Choosing moments to bound the energy of indolizine in the Hubbard model

The molecule is C₈H₇N, with the SMILES c1ccn2cccc2c1. Its nine heavy atoms, numbered in that order, have one π orbital each, and the 10 bonds are 1–2–…–9, 1–9 and 4–8. The Hamiltonian is H = −t Σ hᵢⱼ + Σ εᵢnᵢ + U Σ nᵢ↑nᵢ↓, where hᵢⱼ = Σσ (c†ᵢσ cⱼσ + h.c.) hops along a bond. Here t = 1 and U = 8, so energies are in units of t. The site energy εᵢ is −5.5 on nitrogen 4, and 0 elsewhere.

E₀ is the lowest energy of this finite lattice model with 10 π electrons. Which of 10 families of constraints raise a lower bound on it most cheaply?

Bounds are rounded outwards (lower ones down, upper ones up), and in the table of candidates, shares between 1.5% and 2% are rounded down. Unless stated otherwise, gaps and percentages come from the printed numbers.

The Hückel levels are −6.020, −1.757, −1.525, −0.969, −0.334, 0.584, 1.036, 1.566 and 1.919, so 10 free electrons close a shell below a gap of 0.918, at a total of −21.21. With the interaction, the best determinant found, which breaks spin symmetry with |n↑ − n↓| up to 0.94, gives E₀ ≤ −5.2518, and a Lanczos vector of spin 0 over 15,876 determinants gives E₀ ≤ −5.9953. Their difference, 0.7435, serves as the correlation energy.

A ground state makes the matrix ⟨A†B⟩ positive semidefinite for A, B in any list of operators, and has ⟨A†(Σnᵢ − 10)⟩ = 0, so the least ⟨H⟩ under these conditions is a lower bound. The first list has 1, cᵢσ, nᵢ, nᵢ↑nᵢ↓, cᵢ↑cᵢ↓, the spins Sᵢ and their adjoints. Averaging over spin rotations leaves 270 unknown moments, and the bound is −13.2030. No state has the optimal moments found. They make atom 2 empty, single and double with probabilities p₀ = 0.000, p₁ = 1.000 and p₂ = 0.000, for which Cauchy–Schwarz limits √(⟨h₁₂⟩² + ⟨h₂₃⟩²) to √(8p₁)(√p₀ + √p₂) = 0.00, yet they have √(1.044² + 1.660²) = 1.96.

At atom 4 the equations of motion are
  [c₄↑, H] = −5.5c₄↑ − c₃↑ − c₅↑ − c₈↑ + 8n₄↓c₄↑,
  [n₄↓c₄↑, H] = 2.5n₄↓c₄↑ − (n₄↓c₃↑ − S⁻₄c₃↓ + c†₃↓c₄↑c₄↓) − (n₄↓c₅↑ − S⁻₄c₅↓ + c†₅↓c₄↑c₄↓) − (n₄↓c₈↑ − S⁻₄c₈↓ + c†₈↓c₄↑c₄↓).
They suggest some of these 10 candidates, each taken together with adjoints, spin-rotated images and i ↔ j:
- Hubbard operators: nᵢ↓cᵢ↑ on the 9 atoms
- bond hops: c†ᵢσ cⱼσ′ on the 10 bonds
- bond pairs: cᵢσ cⱼσ′ on the 10 bonds
- spin-dressed electrons: Sᶻᵢcⱼ↑ + S⁻ᵢcⱼ↓ on the 10 bonds
- charge-dressed electrons: nᵢcⱼ↑ on the 10 bonds
- electron triples: cᵢ↑cᵢ↓cⱼ↑ on the 10 bonds
- spin-dressed Hubbard operators: Sᶻᵢ(nⱼ↓ − ½)cⱼ↑ + S⁻ᵢ(nⱼ↑ − ½)cⱼ↓ on the 10 bonds
- distant spin dressings: Sᶻᵢcₖ↑ + S⁻ᵢcₖ↓ on the 13 pairs i, k two bonds apart
- distant pairs: cᵢσ cₖσ′ on the 13 pairs i, k two bonds apart
- two-site density matrices: ρ ⪰ 0 on the 10 bonds

Each round tries every candidate left. The table gives the share of the remaining gap that it closes, and in brackets the moments that it adds. Of those that close at least 2% and a third of the round's largest share, the best per added moment is kept. A row ends when its family is kept. We stop after six rounds. Figures for sets whose bounds aren't printed use unrounded values.

candidate | round 1 | round 2 | round 3 | round 4 | round 5 | round 6
Hubbard operators | 89% (108) | 76% (78)
bond hops | 84% (397) | 70% (377) | 7% (377) | 12% (338) | 1.7% (275) | 1% (275)
bond pairs | 68% (180) | 48% (160) | 2% (160) | 0% (147) | 2% (347) | 1% (347)
spin-dressed electrons | 0% (337) | 40% (307) | 60% (447)
charge-dressed electrons | 73% (337) | 46% (307) | 14% (447) | 5% (716) | 9% (716) | 9% (998)
electron triples | 0% (239) | 14% (219) | 0% (219) | <0.1% (206) | 0.3% (206) | 0% (206)
spin-dressed Hubbard operators | 0% (389) | 17% (359) | 48% (447) | 62% (651) | 49% (651)
distant spin dressings | 0% (506) | 27% (506) | 17% (625) | 50% (977) | 33% (950) | 44% (1321)
distant pairs | 3% (273) | 25% (273) | <0.1% (247) | 26% (247)
two-site density matrices | 53% (30)

round | added | moments | largest block | seconds for the kept set | E₀ ≥ | gap/correlation energy
1 | two-site density matrices | 300 | 18 | 0.2 | −9.3683 | 454%
2 | Hubbard operators | 378 | 18 | 0.3 | −6.7980 | 108%
3 | spin-dressed electrons | 825 | 38 | 0.9 | −6.3177 | 43%
4 | distant pairs | 1072 | 38 | 1.8 | −6.2350 | 32%
5 | spin-dressed Hubbard operators | 1723 | 58 | 4.3 | −6.1186 | 17%
6 | distant spin dressings | 3044 | 84 | 19 | −6.0645 | 9.3%

The spin-dressed electrons work together with the two-site density matrices: they raise the bound by under 0.001 in round 1, but by 1.342 in round 2. Once the Hubbard operators are in, the gain from bond hops falls from 2.346 to 0.056. Leaving one family out of the final set multiplies its gap by 1.13 (two-site density matrices), 21 (Hubbard operators), 3.1 (spin-dressed electrons), 1.00 (distant pairs), 2.3 (spin-dressed Hubbard operators) and 1.78 (distant spin dressings).

Here are some uncertified moments of the optima found, beside the trial state's. Some spin correlations are left out.

moment | round 1 | round 2 | round 6 | trial state
⟨n₁⟩ | 1.000 | 1.022 | 1.004 | 1.002
⟨n₂⟩ | 1.000 | 1.016 | 1.007 | 1.006
⟨n₃⟩ | 1.057 | 1.019 | 1.025 | 1.022
⟨n₄⟩ | 1.835 | 1.858 | 1.886 | 1.897
⟨n₅⟩ | 1.075 | 1.017 | 1.027 | 1.026
⟨n₁↑n₁↓⟩ | 0.061 | 0.061 | 0.041 | 0.038
⟨n₂↑n₂↓⟩ | 0.061 | 0.059 | 0.044 | 0.043
⟨n₃↑n₃↓⟩ | 0.082 | 0.044 | 0.051 | 0.049
⟨n₄↑n₄↓⟩ | 0.835 | 0.858 | 0.887 | 0.898
⟨n₅↑n₅↓⟩ | 0.095 | 0.043 | 0.055 | 0.054
⟨h₁₂⟩ | 1.310 | 0.783 | 0.547 | 0.477
⟨h₁₉⟩ | 1.283 | 0.798 | 0.757 | 0.765
⟨h₂₃⟩ | 1.113 | 0.851 | 0.792 | 0.826
⟨h₃₄⟩ | 0.647 | 0.440 | 0.371 | 0.341
⟨h₄₅⟩ | 0.666 | 0.452 | 0.409 | 0.387
⟨S₁·S₂⟩ | – | – | −0.312 | −0.243
⟨S₁·S₉⟩ | – | – | −0.536 | −0.545
⟨S₂·S₃⟩ | – | – | −0.554 | −0.598
⟨S₃·S₄⟩ | – | – | −0.013 | −0.006

The mean occupations per one-electron orbital, each rounded on its own, are:

level | round 1 | round 2 | round 6 | trial state
−6.020 | 1.998 | 1.993 | 1.988 | 1.989
−1.757 | 1.923 | 1.724 | 1.585 | 1.566
−1.525 | 1.911 | 1.627 | 1.539 | 1.518
−0.969 | 1.925 | 1.487 | 1.423 | 1.417
−0.334 | 1.911 | 1.220 | 1.284 | 1.292
0.584 | 0.099 | 0.703 | 0.704 | 0.709
1.036 | 0.149 | 0.554 | 0.593 | 0.595
1.566 | 0.072 | 0.380 | 0.469 | 0.482
1.919 | 0.012 | 0.311 | 0.415 | 0.432

With the multipliers checked in interval arithmetic, the families kept give −6.0645 ≤ E₀ ≤ −5.9953.